Choosing operators to bound an observable: one C–S σ bond and one S–H σ bond of the molecule CH₆N₂S (SMILES NNCS)

The molecule CH₆N₂S (SMILES NNCS, with its heavy atoms numbered from the left). Bond lengths in Å: C–S 1.88; S–H10 1.33. We keep 4 electrons in 4 atom-centred combinations of RHF/cc-pVDZ orbitals, and freeze the other 38. They are 1 = sp(S→H10), 2 = s(H10), 3 = sp(C→S), 4 = sp(S→C).

Let a_p and b_p remove an up and a down electron from orbital p, and E_pq = a_p†a_q + b_p†b_q. Then H = Σ h_pq E_pq + ½ Σ (pq|rs) (E_pq E_rs − δ_qr E_ps) is defined by these rounded integrals, with h_pq = h_qp and (pq|rs) = (qp|rs) = (rs|pq). Any others are set to zero. That can drop small repulsion integrals, apart from their mean field, which we add to h. With that and the rounding, this H is only a model of the active space. Energies are in millihartree.
h11 = −1732, h22 = −1558, h33 = −1443, h44 = −1710, h12 = −382, h13 = −47, h14 = −164, h23 = −1, h24 = −56, h34 = −359
(11|11) = 601, (11|22) = 434, (11|33) = 300, (11|44) = 483, (22|22) = 784, (22|33) = 236, (22|44) = 325, (33|33) = 734, (33|44) = 398, (44|44) = 571
(12|12) = 17, (13|13) = 2, (14|14) = 49, (24|24) = 4, (34|34) = 16
(11|12) = 27, (11|14) = 27, (11|23) = −3, (11|24) = 3, (11|34) = 9, (22|12) = 34, (22|13) = 2, (22|14) = 26, (22|23) = −2, (22|24) = −5, (22|34) = 6, (33|13) = −4, (33|14) = 25, (33|23) = −4, (33|24) = 4, (33|34) = 21, (44|13) = 2, (44|14) = 29, (44|23) = −4, (44|24) = 2, (44|34) = 35
(12|14) = 8, (14|34) = 8

E₀ is the lowest energy of this finite-basis H for 4 electrons with total spin 0. ⟨H⟩ is linear in the moments γ_pq = ⟨E_pq⟩ and Γ(pq|rs) = ⟨E_pq E_rs⟩ − δ_qr γ_ps, the spin-free one- and two-electron reduced density matrices (RDMs). As H is real, we can take the state to be real, with γ_pq = γ_qp and Γ(pq|rs) = Γ(rs|pq) = Γ(qp|sr). Minimizing ⟨H⟩ over all values of the moments that meet a chosen set of necessary conditions is a semidefinite program, and gives a lower bound (the variational 2-RDM method, or bootstrap).

Our operators are the excitations E_pq, the triplet excitations M_pq = √6 b_p†a_q, the singlet pairs S_pq = b_q a_p + b_p a_q, the triplet pairs T_pq = √6 a_q a_p, the hole pairs S† and T†, and c_p = √2 a_p and c†. The square roots only clear fractions. Averaging a state over all directions of its spin leaves γ and Γ unchanged, so we always do so, for trial states too. Then γ and Γ determine the averages of our operators' products. Normal ordering gives
⟨M_pq†M_rs⟩ = 3δ_pr γ_qs − Γ(qp|rs) − 2Γ(qs|rp)
⟨S_pq†S_rs⟩ = Γ(pr|qs) + Γ(ps|qr)
⟨T_pq†T_rs⟩ = Γ(pr|qs) − Γ(ps|qr)
For holes, add 2δ_pq w_rs + 2δ_rs w_pq − δ_ps w_rq − δ_rq w_ps to each Γ(pq|rs), where w = δ − γ.

The N-representability conditions that we impose are:
- Sum rules, two for the number of electrons and one for the total spin: Σ γ_pp = 4, Σ_r Γ(pq|rr) = 3γ_pq and Σ_r Γ(pr|rq) = 0.
- Box bounds: 0 ≤ γ_pp ≤ 2, 0 ≤ Γ(pp|qq) ≤ 4, and any other γ is within ±1 and Γ within ±2.
- ⟨A†A⟩ ≥ 0 for each single operator A above.
- The square O†O has ⟨O†O⟩ ≥ 0 for every real combination O of the operators in a chosen basis, so that their moment matrix ⟨A†B⟩ is positive semidefinite. It has a block for each type of operator, and the constant 1 counts as type E. Complete blocks give the P (S, T), Q (S†, T†) and G (E, M) conditions.

This H is small enough to diagonalize, so we do that first. To make a trial state, we take the main kets of the exact lowest state, and optimize and round their amplitudes. This trial state, which we don't normalize, gives an upper bound. In its kets, pq creates the singlet pair a_p†b_q† + a_q†b_p†, and pp creates a_p†b_p†.
ψ = 100|12 34⟩ + 89|12 44⟩ + 88|11 34⟩ + 76|11 44⟩ + 76|22 34⟩ + 73|12 33⟩ + 72|22 44⟩ + 68|11 33⟩ + 54|22 33⟩ − 8|23 44⟩ − 7|13 44⟩ − 6|11 23⟩ − 6|11 24⟩ + 3|14 23⟩ + 3|14 33⟩ + 3|24 33⟩ − 2|11 22⟩ + 2|13 22⟩ + 2|14 22⟩
Its energy is U ≈ −5374.234, and its correlation energy, counted from the determinant of its most occupied natural orbitals, is 25. The orbitals hold 1.06, 0.94, 0.92 and 1.08 electrons. By the gap we mean U minus the lower bound, and by a gain or loss a rise or fall of the lower bound. We also solve with complete blocks beforehand, and use that bound and E₀ to judge our progress and decide when to stop.

We want to bound X = γ22 in the lowest state with this number and spin. It is the number of electrons in orbital 2, and is 0.943 in ψ. That lowest state has ⟨H⟩ ≤ U, so we add that to the conditions, and find the least and the greatest X that they allow. We start from an empty basis, add 22 operators by a greedy search for the energy's bound, and drop 4 that add little to it. That gives this basis:
Block E: all but E23 and E33
Block M: M34, M43, M44

We first find the interval that complete blocks allow, so that we can stop if ours gets nearly as narrow. At each step we look for single operators or groups of up to three that would rule out the solution at either end, and shortlist them by cheap estimates that use ψ. We try each candidate by solving for both ends again, and keep the one that narrows the interval most per operator. Those that we show or work through are picked afterwards: the winner, the best for each end and for the energy, and a sample that favours the better ones. We give each with the lowest eigenvalue that its block would have at each end's solution, and with what it would gain for the energy's own lower bound. The ends are rounded outwards, and their rises and falls follow from the rounded ends. Choices are made before rounding, and ties or very near ties are broken arbitrarily. Gains, losses and computed bounds follow from the rounded gaps, so a very small gain or loss shows as zero. Moments, matrix entries, weights and other diagnostics are each rounded from unrounded values, so they can disagree in the last digits, or show as zero when small. Numbers are computed in floating point unless they are called proved. Proved bounds are also rounded outwards, and the proof rounds U up. By the minimizer we mean the optimal moments, taken near their analytic centre if they aren't unique.

Step 1. Now 0.728 ≤ X ≤ 1.162, and the gap is 24.05. We try 20 candidates, and show 8.
The solution with the greatest X has Γ(12|12) = 0.16 (0.40 in ψ; coefficient 17 in ⟨H⟩, counting every term with this moment), Γ(11|11) = 0.17 (0.47 in ψ), Γ(12|22) = 0.58 (0.46 in ψ; coefficient 68 in ⟨H⟩), Γ(11|12) = 0.37, Γ(11|22) = 0.68, Γ(12|21) = 0.67 and Γ(22|22) = 0.49. For O = S12 − 0.9 S11 − 0.7 S22,
⟨O†O⟩ = [Γ(11|22) + Γ(12|21)] + 1.62Γ(11|11) + 0.98Γ(22|22) − 3.6Γ(11|12) − 2.8Γ(12|22) + 2.52Γ(12|12) = 1.35 + 0.28 + 0.48 − 1.33 − 1.62 + 0.40 = −0.44, against 0.14 in ψ.
add | eigenvalue at the least X | at the greatest | rise of the least X | fall of the greatest | gain for the energy
M11 | −0.0048 | −0.0036 | 0.002 | 0.001 | 0.44
M11, M12, M21 | −0.34 | −0.35 | 0.110 | 0.113 | 18.67
M12 | −0.053 | −0.017 | 0.006 | 0.003 | 1.09
M21 | −0.018 | −0.033 | 0.004 | 0.005 | 1.11
S11, S12, S22 | −0.20 | −0.21 | 0.081 | 0.082 | 15.09
S12, S22 | −0.078 | −0.011 | 0.048 | 0.006 | 6.34
S11†, S12†, S22† | −0.19 | −0.20 | 0.074 | 0.080 | 14.43
T12†, T34† | −0.14 | −0.19 | 0.001 | 0.000 | 0.07
We keep M11, M12 and M21.

Step 2. Now 0.838 ≤ X ≤ 1.049, and the gap is 5.38. We try 17 candidates, and show 8.
The solution with the greatest X has γ11 = 0.95 (1.06 in ψ). For A = M21, B = M12 and C = M41,
⟨A†A⟩ = 3γ11 − 2Γ(11|22) − Γ(12|21) = 1.0478
⟨A†B⟩ = −3Γ(12|12) = −1.1799, ⟨B†B⟩ = 3γ22 − 2Γ(11|22) − Γ(12|21) = 1.330
⟨A†C⟩ = −2Γ(11|24) − Γ(12|41) = 0.006, ⟨B†C⟩ = −3Γ(12|14) = −0.125, ⟨C†C⟩ = 3γ11 − 2Γ(11|44) − Γ(14|41) = 1.34
So O = A + 0.9B + 0.1C has ⟨O†O⟩ = −0.0066, against 0.078 in ψ.
add | at the least | at the greatest | rise | fall | energy
E23 | −0.081 | −0.066 | 0.004 | 0.005 | 0.42
M13 | −0.0027 | −0.0052 | 0.000 | 0.000 | 0.02
M24 | −0.0013 | −0.0063 | 0.000 | 0.000 | 0.03
M31 | −0.011 | −0.0085 | 0.000 | 0.001 | 0.06
M31, M32 | −0.11 | −0.046 | 0.002 | 0.001 | 0.15
M41 | −0.010 | −0.0084 | 0.000 | 0.001 | 0.09
M42 | −0.0085 | −0.0070 | 0.000 | 0.000 | 0.05
S11†, S33†, S34† | −0.020 | −0.015 | 0.004 | 0.003 | 0.40
We keep E23, which moves an electron from sp(C→S) to s(H10).

Step 3. Now 0.842 ≤ X ≤ 1.044, and the gap is 4.96. We try 16 candidates, and show 10.
The solution with the least X has Γ(12|22) = 0.39 (0.46 in ψ; coefficient 68 in ⟨H⟩) and Γ(22|34) = 0.81 (0.92 in ψ; coefficient 12 in ⟨H⟩). For A = M21, B = M22, C = M43 and D = M34,
⟨A†A⟩ = 3γ11 − 2Γ(11|22) − Γ(12|21) = 1.7107
⟨A†B⟩ = 3γ12 − 3Γ(12|22) = 1.7326, ⟨B†B⟩ = 3γ22 − 3Γ(22|22) = 1.7566
⟨A†C⟩ = −Γ(12|43) − 2Γ(13|42) = 0.0080, ⟨B†C⟩ = −Γ(22|34) − 2Γ(23|42) = 0.0041, ⟨C†C⟩ = 3γ33 − 2Γ(33|44) − Γ(34|43) = 0.9761
⟨A†D⟩ = −Γ(12|34) − 2Γ(14|32) = −0.0094, ⟨B†D⟩ = −Γ(22|34) − 2Γ(23|42) = 0.0041, ⟨C†D⟩ = −3Γ(34|34) = −1.1671, ⟨D†D⟩ = 3γ44 − 2Γ(33|44) − Γ(34|43) = 1.399
So O = A − B + C + 0.84D has ⟨O†O⟩ = −0.010, against 0.048 in ψ.
add | at the least | at the greatest | rise | fall | energy
M13 | −0.0027 | −0.010 | 0.001 | 0.001 | 0.12
M22 | −0.0032 | −0.0018 | 0.000 | 0.000 | 0.02
M23, M24, M31 | −0.032 | −0.036 | 0.005 | 0.007 | 0.59
M24 | −0.0036 | −0.012 | 0.000 | 0.001 | 0.10
M24, M31, M32 | −0.031 | −0.036 | 0.005 | 0.007 | 0.58
M31 | −0.010 | −0.0088 | 0.001 | 0.001 | 0.11
M33 | −0.0027 | −0.0017 | 0.000 | 0.000 | 0.02
M41 | −0.0087 | −0.0074 | 0.001 | 0.001 | 0.13
S12†, S22†, S44† | −0.016 | −0.022 | 0.005 | 0.007 | 0.59
S22†, S34†, S44† | −0.018 | −0.019 | 0.009 | 0.007 | 0.80
We keep S22†, S34† and S44†.

Step 4. Now 0.851 ≤ X ≤ 1.037, and the gap is 4.16. We try 24 candidates, and show 6.
The solution with the least X has Γ(12|22) = 0.39 (0.46 in ψ; coefficient 68 in ⟨H⟩) and γ22 = 0.85 (0.94 in ψ). For A = M21 and B = M22,
⟨A†A⟩ = 3γ11 − 2Γ(11|22) − Γ(12|21) = 1.6876
⟨A†B⟩ = 3γ12 − 3Γ(12|22) = 1.7220, ⟨B†B⟩ = 3γ22 − 3Γ(22|22) = 1.7521
So O = A − B has ⟨O†O⟩ = −0.0043, against 0.031 in ψ.
add | at the least | at the greatest | rise | fall | energy
M14 | −0.0048 | −0.015 | 0.001 | 0.004 | 0.23
M22 | −0.012 | −0.0038 | 0.002 | 0.001 | 0.16
M23, M24, M31 | −0.038 | −0.041 | 0.009 | 0.012 | 0.88
M33 | −0.010 | −0.0033 | 0.002 | 0.001 | 0.16
S11†, S12†, S33† | −0.043 | −0.045 | 0.018 | 0.018 | 1.47
S12† | −0.027 | −0.031 | 0.009 | 0.012 | 0.91
We keep S12†, which puts a singlet pair into sp(S→H10) and s(H10).

Step 5. Now 0.860 ≤ X ≤ 1.025, and the gap is 3.25. We try 22 candidates, and show 10.
The solution with the greatest X has Γ(33|34) = 0.434 (0.440 in ψ; coefficient 42 in ⟨H⟩) and Γ(33|33) = 0.317 (0.328 in ψ). For A = S33†, B = S34† and C = S22†,
⟨A†A⟩ = 4 − 4γ33 + 2Γ(33|33) = 0.9743
⟨A†B⟩ = −2γ34 + 2Γ(33|34) = −1.0782, ⟨B†B⟩ = 2 − γ33 − γ44 + Γ(33|44) + Γ(34|43) = 1.1974
⟨A†C⟩ = 2Γ(23|23) = −0.069, ⟨B†C⟩ = 2Γ(23|24) = −0.009, ⟨C†C⟩ = 4 − 4γ22 + 2Γ(22|22) = 0.75
So O = A + 0.9B + 0.1C has ⟨O†O⟩ = −0.0045, against 0.010 in ψ.
add | at the least | at the greatest | rise | fall | energy
M13 | −0.0041 | −0.010 | 0.001 | 0.003 | 0.13
M24, M31, M32 | −0.024 | −0.030 | 0.006 | 0.008 | 0.52
M31 | −0.0093 | −0.0089 | 0.002 | 0.002 | 0.13
M33 | −0.0027 | −0.0042 | 0.001 | 0.001 | 0.05
M42 | −0.0070 | −0.0069 | 0.002 | 0.002 | 0.16
S33† | −0.010 | −0.012 | 0.004 | 0.004 | 0.31
S11† | −0.014 | −0.0083 | 0.005 | 0.003 | 0.27
S11†, S14† | −0.019 | −0.015 | 0.007 | 0.007 | 0.50
S11†, S33† | −0.024 | −0.018 | 0.009 | 0.006 | 0.56
S23† | −0.0010 | −0.00029 | 0.000 | 0.000 | 0.01
We keep S33†, which puts a singlet pair into sp(C→S).

Step 6. Now 0.864 ≤ X ≤ 1.021, and the gap is 2.944. We try 22 candidates, and show 9.
The solution with the greatest X has Γ(11|11) = 0.38 (0.47 in ψ) and Γ(11|12) = 0.48 (0.52 in ψ; coefficient 54 in ⟨H⟩). For A = S11†, B = S12†, C = S14† and D = S24†,
⟨A†A⟩ = 4 − 4γ11 + 2Γ(11|11) = 0.840
⟨A†B⟩ = −2γ12 + 2Γ(11|12) = −1.0014, ⟨B†B⟩ = 2 − γ11 − γ22 + Γ(11|22) + Γ(12|21) = 1.200
⟨A†C⟩ = −2γ14 + 2Γ(11|14) = −0.0762, ⟨B†C⟩ = −γ24 + Γ(11|24) + Γ(12|41) = 0.0365, ⟨C†C⟩ = 2 − γ11 − γ44 + Γ(11|44) + Γ(14|41) = 0.441
⟨A†D⟩ = 2Γ(12|14) = 0.0610, ⟨B†D⟩ = −γ14 + Γ(12|24) + Γ(14|22) = −0.039, ⟨C†D⟩ = −γ12 + Γ(12|44) + Γ(14|42) = −0.447, ⟨D†D⟩ = 2 − γ22 − γ44 + Γ(22|44) + Γ(24|42) = 0.472
So O = A + 0.8B + 0.7C + 0.6D has ⟨O†O⟩ = −0.014, against 0.0080 in ψ.
add | at the least | at the greatest | rise | fall | energy
M13 | −0.0045 | −0.011 | 0.001 | 0.004 | 0.175
M41 | −0.010 | −0.0077 | 0.003 | 0.003 | 0.230
M42 | −0.0086 | −0.0085 | 0.003 | 0.003 | 0.216
S11† | −0.016 | −0.010 | 0.005 | 0.002 | 0.250
S11†, S14† | −0.019 | −0.016 | 0.007 | 0.007 | 0.477
S11†, S14†, S24† | −0.021 | −0.019 | 0.011 | 0.012 | 0.778
S14† | −0.0026 | −0.0018 | 0.000 | 0.001 | 0.029
S23† | −0.0048 | −0.0052 | 0.002 | 0.003 | 0.170
T12, T34 | −0.0071 | −0.012 | 0.001 | 0.004 | 0.168
We keep S11†, S14† and S24†.

Step 7. Now 0.8755 ≤ X ≤ 1.0090, and the gap is 2.166. We try 18 candidates, and show 6.
The solution with the least X has Γ(22|34) = 0.85 (0.92 in ψ; coefficient 12 in ⟨H⟩) and Γ(22|44) = 0.96 (1.03 in ψ). For A = S33†, B = S34†, C = S23† and D = S24†,
⟨A†A⟩ = 4 − 4γ33 + 2Γ(33|33) = 0.9485
⟨A†B⟩ = −2γ34 + 2Γ(33|34) = −1.0632, ⟨B†B⟩ = 2 − γ33 − γ44 + Γ(33|44) + Γ(34|43) = 1.1959
⟨A†C⟩ = −2γ23 + 2Γ(23|33) = 0.0709, ⟨B†C⟩ = −γ24 + Γ(23|34) + Γ(24|33) = −0.0465, ⟨C†C⟩ = 2 − γ22 − γ33 + Γ(22|33) + Γ(23|32) = 0.573
⟨A†D⟩ = 2Γ(23|43) = −0.0334, ⟨B†D⟩ = −γ23 + Γ(23|44) + Γ(24|43) = 0.0238, ⟨C†D⟩ = −γ34 + Γ(22|34) + Γ(23|42) = −0.5509, ⟨D†D⟩ = 2 − γ22 − γ44 + Γ(22|44) + Γ(24|42) = 0.550
So O = A + 0.9B − 0.6C − 0.6D has ⟨O†O⟩ = −0.0094, against 0.011 in ψ.
add | at the least | at the greatest | rise | fall | energy
M23, M31, M32 | −0.020 | −0.024 | 0.0078 | 0.0090 | 0.507
M31 | −0.0073 | −0.0094 | 0.0020 | 0.0020 | 0.116
M31, M32 | −0.017 | −0.018 | 0.0058 | 0.0054 | 0.348
M31, M32, M42 | −0.021 | −0.020 | 0.0084 | 0.0077 | 0.494
S13† | −0.010 | −0.010 | 0.0038 | 0.0039 | 0.237
S23† | −0.0079 | −0.0093 | 0.0040 | 0.0045 | 0.265
We keep S23†, which puts a singlet pair into s(H10) and sp(C→S).

Step 8. Now 0.8795 ≤ X ≤ 1.0045, and the gap is 1.901. We try 19 candidates, and show 7.
The solution with the least X has Γ(33|44) = 0.601 (0.597 in ψ) and Γ(34|43) = 0.596 (0.589 in ψ; coefficient 16 in ⟨H⟩). For A = M34, B = M44 and C = M14,
⟨A†A⟩ = 3γ44 − 2Γ(33|44) − Γ(34|43) = 1.4270
⟨A†B⟩ = −3Γ(34|44) = −1.5982, ⟨B†B⟩ = 3γ44 − 3Γ(44|44) = 1.7927
⟨A†C⟩ = −2Γ(13|44) − Γ(14|43) = 0.019, ⟨B†C⟩ = −3Γ(14|44) = −0.110, ⟨C†C⟩ = 3γ44 − 2Γ(11|44) − Γ(14|41) = 1.47
So O = A + 0.9B + 0.05C has ⟨O†O⟩ = −0.0020, against 0.0054 in ψ.
add | at the least | at the greatest | rise | fall | energy
M13, M23 | −0.0057 | −0.0044 | 0.0038 | 0.0044 | 0.237
M14 | −0.0018 | −0.0032 | 0.0018 | 0.0026 | 0.127
M22, M23 | −0.0060 | −0.0060 | 0.0029 | 0.0039 | 0.195
M33 | −0.0022 | −0.0010 | 0.0003 | 0.0003 | 0.009
M41 | −0.0044 | −0.0034 | 0.0029 | 0.0034 | 0.186
S13† | −0.0092 | −0.0076 | 0.0019 | 0.0012 | 0.089
T12†, T14† | −0.0022 | −0.0033 | 0.0011 | 0.0029 | 0.111
We keep M41, which moves an electron from sp(S→H10) to sp(S→C) and flips its spin.

Step 9. Now 0.8824 ≤ X ≤ 1.0011, and the gap is 1.715. We try 16 candidates, and show 8.
The solution with the greatest X has Γ(34|44) = 0.538 (0.534 in ψ; coefficient 70 in ⟨H⟩) and Γ(44|44) = 0.4890 (0.4857 in ψ). For A = M34, B = M44 and C = M14,
⟨A†A⟩ = 3γ44 − 2Γ(33|44) − Γ(34|43) = 1.4628
⟨A†B⟩ = −3Γ(34|44) = −1.6152, ⟨B†B⟩ = 3γ44 − 3Γ(44|44) = 1.7872
⟨A†C⟩ = −2Γ(13|44) − Γ(14|43) = 0.004, ⟨B†C⟩ = −3Γ(14|44) = −0.116, ⟨C†C⟩ = 3γ44 − 2Γ(11|44) − Γ(14|41) = 1.68
So O = A + 0.9B + 0.06C has ⟨O†O⟩ = −0.0029, against 0.0057 in ψ.
add | at the least | at the greatest | rise | fall | energy
M13, M23 | −0.0092 | −0.0075 | 0.0043 | 0.0045 | 0.246
M13, M23, M32 | −0.013 | −0.010 | 0.0049 | 0.0049 | 0.272
M13, M31 | −0.0050 | −0.0071 | 0.0014 | 0.0020 | 0.097
M14 | −0.0021 | −0.0046 | 0.0010 | 0.0013 | 0.064
M22 | −0.0032 | −0.0024 | 0.0017 | 0.0012 | 0.083
M32 | −0.0078 | −0.0062 | 0.0018 | 0.0009 | 0.076
S13† | −0.011 | −0.0082 | 0.0021 | 0.0018 | 0.112
T23, T34 | −0.00069 | −0.0019 | 0.0001 | 0.0011 | 0.031
We keep M13 and M23.

Step 10. Now 0.8867 ≤ X ≤ 0.9966, and the gap is 1.469. We try 14 candidates, and show 8.
The solution with the greatest X has γ33 = 0.915 (0.922 in ψ) and Γ(44|44) = 0.490 (0.486 in ψ). For A = M43, B = M44, C = M31 and D = M41,
⟨A†A⟩ = 3γ33 − 2Γ(33|44) − Γ(34|43) = 0.96023
⟨A†B⟩ = 3γ34 − 3Γ(34|44) = 1.30625, ⟨B†B⟩ = 3γ44 − 3Γ(44|44) = 1.78296
⟨A†C⟩ = −3Γ(13|43) = 0.0062, ⟨B†C⟩ = −Γ(13|44) − 2Γ(14|43) = −0.0781, ⟨C†C⟩ = 3γ11 − 2Γ(11|33) − Γ(13|31) = 1.579
⟨A†D⟩ = 3γ13 − 2Γ(13|44) − Γ(14|43) = 0.0035, ⟨B†D⟩ = 3γ14 − 3Γ(14|44) = 0.0722, ⟨C†D⟩ = −2Γ(11|34) − Γ(13|41) = −1.468, ⟨D†D⟩ = 3γ11 − 2Γ(11|44) − Γ(14|41) = 1.436
So O = A − 0.73B − 0.16C − 0.13D has ⟨O†O⟩ = −0.00057, against 0.0036 in ψ.
add | at the least | at the greatest | rise | fall | energy
M22 | −0.0016 | −0.0019 | 0.0011 | 0.0017 | 0.070
M31 | −0.0013 | −0.0016 | 0.0004 | 0.0005 | 0.024
M31, M32, M42 | −0.0073 | −0.0091 | 0.0023 | 0.0027 | 0.130
M32, M42 | −0.0034 | −0.0045 | 0.0019 | 0.0024 | 0.111
M33 | −0.0019 | −0.0022 | 0.0011 | 0.0017 | 0.070
M42 | −0.00077 | −0.0015 | 0.0007 | 0.0010 | 0.045
S13† | −0.0028 | −0.0030 | 0.0012 | 0.0009 | 0.056
T12†, T24†, T34† | −0.0022 | −0.0025 | 0.0018 | 0.0021 | 0.096
We keep M22, which flips the spin in s(H10).

Step 11. Now 0.8878 ≤ X ≤ 0.9949, and the gap is 1.399. We try 11 candidates, and show 6.
add | at the least | at the greatest | rise | fall | energy
M14 | −0.0011 | −0.00067 | 0.0003 | 0.0002 | 0.011
M24 | −0.00044 | −0.0010 | 0.0002 | 0.0001 | 0.007
M31 | −0.0019 | −0.0011 | 0.0008 | 0.0007 | 0.040
M31, M32, M42 | −0.0069 | −0.0075 | 0.0026 | 0.0028 | 0.138
M32 | −0.0013 | −0.00067 | 0.0006 | 0.0003 | 0.023
S13† | −0.0034 | −0.0030 | 0.0017 | 0.0014 | 0.083
We keep S13†, which puts a singlet pair into sp(S→H10) and sp(C→S).

Step 12. Now 0.8895 ≤ X ≤ 0.9935, and the gap is 1.316. We try 9 candidates, and show 6.
The solution with the greatest X has γ22 = 0.99 (0.94 in ψ). For A = T12† and B = T34†,
⟨A†A⟩ = 6 − 3γ11 − 3γ22 + Γ(11|22) − Γ(12|21) = 0.005
⟨A†B⟩ = Γ(13|24) − Γ(14|23) = 0.0097, ⟨B†B⟩ = 6 − 3γ33 − 3γ44 + Γ(33|44) − Γ(34|43) = 0.006
So O = A − B has ⟨O†O⟩ = −0.0084, against 0.0031 in ψ.
add | at the least | at the greatest | rise | fall | energy
M14 | −0.00089 | −0.0011 | 0.0004 | 0.0004 | 0.017
M24 | −0.00069 | −0.0011 | 0.0004 | 0.0005 | 0.022
M32 | −0.00048 | −0.00047 | 0.0005 | 0.0005 | 0.022
M32, M42 | −0.0030 | −0.0041 | 0.0018 | 0.0022 | 0.099
M42 | −0.0015 | −0.0023 | 0.0007 | 0.0010 | 0.041
T12†, T34† | −0.0038 | −0.0039 | 0.0016 | 0.0016 | 0.077
We keep M32 and M42.

Step 13. Now 0.8913 ≤ X ≤ 0.9913, and the gap is 1.217. We try 9 candidates, and show 8.
The solution with the greatest X has Γ(13|24) = 0.024 (0.006 in ψ; coefficient 0 in ⟨H⟩). For A = T12 and B = T34,
⟨A†A⟩ = Γ(11|22) − Γ(12|21) = 0.006
⟨A†B⟩ = Γ(13|24) − Γ(14|23) = 0.0096, ⟨B†B⟩ = Γ(33|44) − Γ(34|43) = 0.006
So O = A − B has ⟨O†O⟩ = −0.0072, against 0.0031 in ψ.
add | at the least | at the greatest | rise | fall | energy
M14 | −0.00021 | −0.00019 | 0.0001 | 0.0001 | 0.005
M14, M24 | −0.0011 | −0.0010 | 0.0003 | 0.0002 | 0.010
M14, M24, M31 | −0.0012 | −0.0014 | 0.0005 | 0.0004 | 0.020
M24 | −0.00023 | −0.00035 | 0.0001 | 0.0001 | 0.005
M24, M31 | −0.0011 | −0.0012 | 0.0003 | 0.0003 | 0.014
M31 | −0.00075 | −0.00076 | 0.0002 | 0.0002 | 0.008
T12, T34 | −0.0039 | −0.0038 | 0.0014 | 0.0013 | 0.065
T12†, T34† | −0.0039 | −0.0038 | 0.0014 | 0.0013 | 0.065
We keep T12 and T34.

We have added 22 operators. We stop here to keep the program small. A greedy search for the energy's bound, in which we allow larger groups, would have added E23, M11, M12, M13, M21, M22, M23, M24, M32, M42, S12, S22, S33, S34, S11†, S12†, S14†, S22†, S23†, S33†, S34† and S44† instead.
basis | least X | greatest X | energy's gap
chosen for X | 0.892 | 0.990 | 1.152
chosen for the energy | 0.893 | 0.990 | 1.133
complete | 0.903 | 0.978 | 0.665

For a proof, we bound H + fX from below with our basis, where 1/|f| is about the multiplier of the energy condition at each end. The certificates, rounded to rational numbers and verified in exact arithmetic, prove that in every state with this number and spin:
⟨H⟩ + 48X ≥ −5331.39, so ⟨H⟩ ≤ −5374.23 gives X ≥ 0.892.
⟨H⟩ − 47X ≥ −5420.77, so ⟨H⟩ ≤ −5374.23 gives X ≤ 0.991.
So we have proved 0.892 ≤ X ≤ 0.991 in the lowest state of this H with this number and spin. The exact state from our earlier diagonalization has X ≈ 0.941.